Bound states of a network with seven attractive vertices and four leads

The wires are AB, AD, BC, BE, CF, DG, EF, FH, GI, HK, HL, IJ, IK, KL of length 1. Half-infinite leads start at E (two of them), J and L. A continuous ψ has the energy ∫ψ′² + Σαψ(vertex)², with α = −3 at C, D, F and L; α = −2 at A, G and I; α = 0 at E and H; α = 2 at B, J and K. Count the levels λ = −κ² below the continuum, and bound them.

Bounds on λ and κ are rounded outwards (lower ones down, upper ones up), and for the supersolution κ coth κℓ is rounded down and κ/sinh κℓ up. Percentages and factors come from the printed bounds, and are rounded up.

For given vertex values, named after the vertices, the least energy is approached with ψ linear on the wires and nearly constant on the leads:

5B² − C² − D² + 2E² + 3H² + I² + 3J² + 5K² − L² − 2AB − 2AD − 2BC − 2BE − 2CF − 2DG − 2EF − 2FH − 2GI − 2HK − 2HL − 2IJ − 2IK − 2KL
= 3(J − I/3)² − (C + B + F)² − (D + A + G)² + (A − B + G)² + 2(E − B/2 − F/2)² + (9/2)(B + F/9 + 2G/9)² + (4/9)(F − G/4 − 9H/4)² − (1/4)(G + H + 4I)² + (14/3)(I + 3H/14 − 3K/14)² + (11/14)(H − K − 14L/11)² + 4(K − L/2)² − (36/11)L².

With four negative squares, there are exactly four negative levels.

Cutting every wire at its midpoint lowers all levels, and forcing ψ = 0 at a vertex's neighbours raises the lowest. Either way, each attractive vertex is left at the centre of a star, whose κ solves one equation.

vertex | cut star | pinned star
A, G | κ[2 tanh(κ/2)] = 2, κ ≤ 1.544 | unbound: Σ1/ℓ = 2 ≥ 2
C, D | κ[2 tanh(κ/2)] = 3, κ ≤ 1.981 | κ[2 coth(κ)] = 3, κ ≥ 1.28
F | κ[3 tanh(κ/2)] = 3, κ ≤ 1.544 | unbound: Σ1/ℓ = 3 ≥ 3
I | κ[3 tanh(κ/2)] = 2, κ ≤ 1.223 | unbound: Σ1/ℓ = 3 ≥ 2
L | κ[1 + 2 tanh(κ/2)] = 3, κ ≤ 1.371 | κ[1 + 2 coth(κ)] = 3, κ ≥ 0.691

So −3.93 ≤ λ₁ ≤ −1.63.

For given vertex values, the least energy plus κ²∫ψ² is a quadratic form. Its matrix Q has the diagonal α + κ×(leads) + Σκ coth κℓ and the off-diagonals −κ/sinh κℓ. At κ = 1.67, (κ coth κℓ, κ/sinh κℓ) is (1.792, 0.652) for ℓ = 1. Rounded down and applied to (25, 3, 7, 57, 1, 3, 26, 1, 6, 1, 1, 1), Q gives

A: 1.584×25 − 0.652×(3 + 57) = 0.48
B: 7.376×3 − 0.652×(25 + 7 + 1) = 0.612
C: 0.584×7 − 0.652×(3 + 3) = 0.176
D: 0.584×57 − 0.652×(25 + 26) = 0.036
E: 6.924×1 − 0.652×(3 + 3) = 3.012
F: 2.376×3 − 0.652×(7 + 1 + 1) = 1.26
G: 1.584×26 − 0.652×(57 + 6) = 0.108
H: 5.376×1 − 0.652×(3 + 1 + 1) = 2.116
I: 3.376×6 − 0.652×(26 + 1 + 1) = 2
J: 5.462×1 − 0.652×6 = 1.55
K: 7.376×1 − 0.652×(1 + 6 + 1) = 2.16
L: 2.254×1 − 0.652×(1 + 1) = 0.95

Such a positive vector with no negative row (a supersolution) makes Q positive semidefinite, so λ₁ ≥ −2.7889. In general Q has one negative pivot for each level below −κ². Take the pivots from A to L.

At κ = 1.666 they are 1.58, 7.10, 0.519, 0.297, 6.84, 1.46, 0.140, 5.07, 0.308, 4.07, 5.31, 2.04, and at 1.665 the negative one is I's −0.039, so −2.7756 ≤ λ₁ ≤ −2.7722.
At κ = 1.519 they are 1.34, 6.65, 0.271, −0.044, 6.34, 0.334, 4.16, 0.720, 2.44, 4.99, 6.33, 0.767, and at 1.518 the negative ones are D's −0.047 and I's −7.8, so −2.3074 ≤ λ₂ ≤ −2.3043.
At κ = 0.934 they are 0.550, 4.46, −0.619, −2.13, 4.31, 2.01, 0.894, 3.45, 0.981, 3.44, 4.63, 0.0027, and at 0.933 the negative ones are C's −0.62, D's −2.1 and L's −0.00053, so −0.8724 ≤ λ₃ ≤ −0.8704.
At κ = 0.779 they are 0.389, 3.48, −0.847, −3.64, 3.82, 1.51, 0.601, 3.03, 0.215, 0.156, −99.7, 0.0096, and at 0.778 the negative ones are C's −0.85, D's −3.7, K's −427 and L's −0.0066, so −0.6069 ≤ λ₄ ≤ −0.6052.

Against those upper bounds, κ² of the deepest cut stars overstates the binding energies by at most 42%, 71%, a factor of 2.8 and a factor of 4.0, and the supersolution, with κ set just above the numerical ground state's, overstates the first by at most 0.61%.

With R the inverse of the zero-energy form's matrix, changing one α by −1/Rᵥᵥ makes that form singular, and a level passes through zero.

vertex | α | Rᵥᵥ | the count becomes
A | −2 | 9/16 | 5 for α < −34/9 ≈ −3.78
B | 2 | 1/4 | 5 for α < −2
C | −3 | 13/4 | 5 for α < −43/13 ≈ −3.31
D | −3 | 1/4 | 5 for α < −7
E | 0 | 25/16 | 5 for α < −16/25 ≈ −0.640
F | −3 | 5 | 5 for α < −16/5
G | −2 | −7/16 | 3 for α ≥ 2/7 ≈ 0.286
H | 0 | 9/16 | 5 for α < −16/9 ≈ −1.78
I | −2 | 1/4 | 5 for α < −6
J | 2 | 13/36 | 5 for α < −10/13 ≈ −0.769
K | 2 | 25/144 | 5 for α < −94/25 ≈ −3.76
L | −3 | −11/36 | 3 for α ≥ 3/11 ≈ 0.273